Bounds on the strength of the ²Bg → ²Au line of [CH₂CHCHCHCHCHCHCH₂]⁺

C₈H₁₀⁺ is the planar all-trans zigzag CH₂–CH–CH–CH–CH–CH–CH–CH₂, numbered 1 to 8 in that order. Its chain bonds lie in the yz plane at ±30° to +y, with the even atoms towards +z, and all its angles are 120°. Its bonds, and their symmetric copies, are C1–C2 = 1.37, C2–C3 = 1.42, C3–C4 = 1.40, C4–C5 = 1.41 and C–H = 1.09 Å. Ĥ is the Coulomb Hamiltonian of 7 π electrons (50 more are frozen) in 8 orbitals: π₁² π₂² π₃² π₄¹ of Hartree–Fock (ROHF) in cc-pVDZ, and the 4 virtual π combinations closest to the STO-3G space. Its rounded integrals define a finite-basis problem, not the continuum one. Energies are in mEh, with totals counted from E(ROHF) = −308.479 Eh. The spin-averaged Fock levels are π₁ −642 (23% each on C4 and C5), π₂ −586 (24% each on C2 and C7), π₃ −511 (18% each on C2 and C7), π₄ −319 (22% each on C3 and C6), π₅ −31 (21% each on C3 and C6), π₆ 96 (20% each on C1 and C8), π₇ 191 (22% each on C2 and C7) and π₈ 243 (19% each on C4 and C5). Percentages are uncertified weights of orbitals on atoms and, below, of vectors in excitations i → a of the ROHF determinant (only the largest are listed). The active orbitals are then relaxed to minimize the mean energy of the two states below (CASSCF), and keep their names.

ψ₀ is the lowest of 1176 ²Bg states and ψ₁ the lowest of 1176 ²Au states (in C₂h), ω above it. Bound T = |⟨ψ₁|Σy|ψ₀⟩|, with the sum over electrons, in bohr, and this component's oscillator strength f = ⅔ωT² (ω in Eh), given sharp floors under the next level of each symmetry. The trial pairs φ₀, φ₁ start from the determinant with ROHF's occupations and its best combination of single excitations (rank 0/1), and are improved by the Ritz method in their Krylov spaces. Bounds are rounded outwards. Widths are taken from the printed bounds; other table entries, intermediate steps and diagnostics use unrounded values.

As an exception, the bounds on f come from the printed ones on T and ω. The sines s₀ and s₁ and the margin e are rounded up, and the percentage after “at least” down.

ψ₁ is 46% π₃ → π₄, 28% π₄ → π₅ and 4.7% π₃ → π₆. The second levels, rounded down and proved by untimed Cholesky factorizations, are β = 35 for ²Bg (45% π₂ → π₄) and 43 for ²Au (46% π₄ → π₅). Filling the highest eigenvalues of y in these orbitals, 8.03, 5.7, 3.38 and 1.12, with 7 electrons gives ‖Σy‖ ≤ 35.4.

A trial state with mean energy E and spread σ is within an angle tan θ ≤ σ/(β − E) of its target; call the resulting sines s₀ and s₁. Let t = |⟨φ₁|Σy|φ₀⟩|, and let Δ_j = √(‖Σy φ_j‖² − t²) be the size of whatever else the operator makes of φ_j. Splitting each ψ along and across its φ, Cauchy–Schwarz puts T within e = s₁Δ₀ + s₀Δ₁ + s₀s₁‖Σy‖ of t cos θ₀ cos θ₁.

At Krylov 16, tan θ₀ ≤ 0.3351/(35 + 88.5201) and tan θ₁ ≤ 1.223/(43 + 17.1641), so s₀ = 0.00272 and s₁ = 0.0204. There t = 0.4198, Δ₀ = 4.45 (46% π₄ → π₅ and 30% π₃ → π₄) and Δ₁ = 4.47 (33% π₃ → π₅ and 21% π₂ → π₄). So e = 0.0204×4.45 + 0.00272×4.47 + 0.00272×0.0204×35.4 ≈ 0.105, and T lies between 0.9998×0.4198 − e and 0.4198 + e, in [0.31, 0.53]. Temple's corrections σ²/(β − E) are 0.000909 and 0.0249, which put ω in [71.331, 71.357] about E₁ − E₀ = 71.3561.
trial pair | dimensions | ms | t | Δ₀ | Δ₁ | s₀ | s₁ | T | ω | f
rank 0/1 | 1/16 | 0.7 | 0.2844 | 5.07 | 4.62 | no bound, as E > β | – | – | – | –
Krylov 2 | 2/2 | 5 | 0.2392 | 4.80 | 4.49 | 0.703 | 0.892 | [0, 30] | [−115, 175] | ≤ 110
Krylov 4 | 4/4 | 11 | 0.2443 | 4.60 | 4.47 | 0.266 | 0.474 | [0, 8.1] | [54, 81] | [0, 3.6]
Krylov 6 | 6/6 | 16 | 0.2609 | 4.46 | 4.49 | 0.154 | 0.268 | [0, 3.7] | [66.8, 74.5] | [0, 0.68]
Krylov 8 | 8/8 | 20 | 0.2999 | 4.42 | 4.48 | 0.0675 | 0.171 | [0, 1.8] | [69.6, 72.1] | [0, 0.16]
Krylov 12 | 12/12 | 29 | 0.3845 | 4.44 | 4.47 | 0.0196 | 0.0660 | [0, 0.81] | [71.11, 71.43] | [0, 0.032]
Krylov 16 | 16/16 | 38 | 0.4198 | 4.45 | 4.47 | 0.00272 | 0.0204 | [0.31, 0.53] | [71.331, 71.357] | [0.0045, 0.0134]
Krylov 24 | 24/24 | 53 | 0.4451 | 4.44 | 4.47 | 7.16×10⁻⁵ | 0.00397 | [0.427, 0.464] | [71.351, 71.353] | [0.0086, 0.0103]

At Krylov 24, 98% of e comes from the upper state's angle alone; the upper state is 60 below its β, and the lower one 124. T's interval, of first order in the errors, is 8.3% of its middle wide, while ω's, of second order, is 0.0028%. This space has no diffuse or outer correlating orbitals, so the real line can lie far from the model's. The starting pair gives f = 0.00297, at least 65% too low.

Varying C1–C2, with new orbitals, Krylov 24 gives:
C1–C2 | upper state | s₀ | s₁ | T | ω
1.20 Å | 53% π₃ → π₄ and 26% π₄ → π₅ | 2.79×10⁻⁵ | 0.00498 | [0.579, 0.621] | [92.062, 92.064]
1.37 Å | 46% π₃ → π₄ and 28% π₄ → π₅ | 7.16×10⁻⁵ | 0.00397 | [0.427, 0.464] | [71.351, 71.353]
1.50 Å | 39% π₃ → π₄ and 32% π₄ → π₅ | 0.000139 | 0.00143 | [0.056, 0.072] | [54.191, 54.192]
1.60 Å | 35% π₃ → π₄ and 35% π₄ → π₅ | 8.98×10⁻⁵ | 0.00149 | [0.263, 0.279] | [43.054, 43.055]

So T is lower at 1.50 Å than at any other value shown. The energy ω falls at each step from 1.20 Å to 1.60 Å.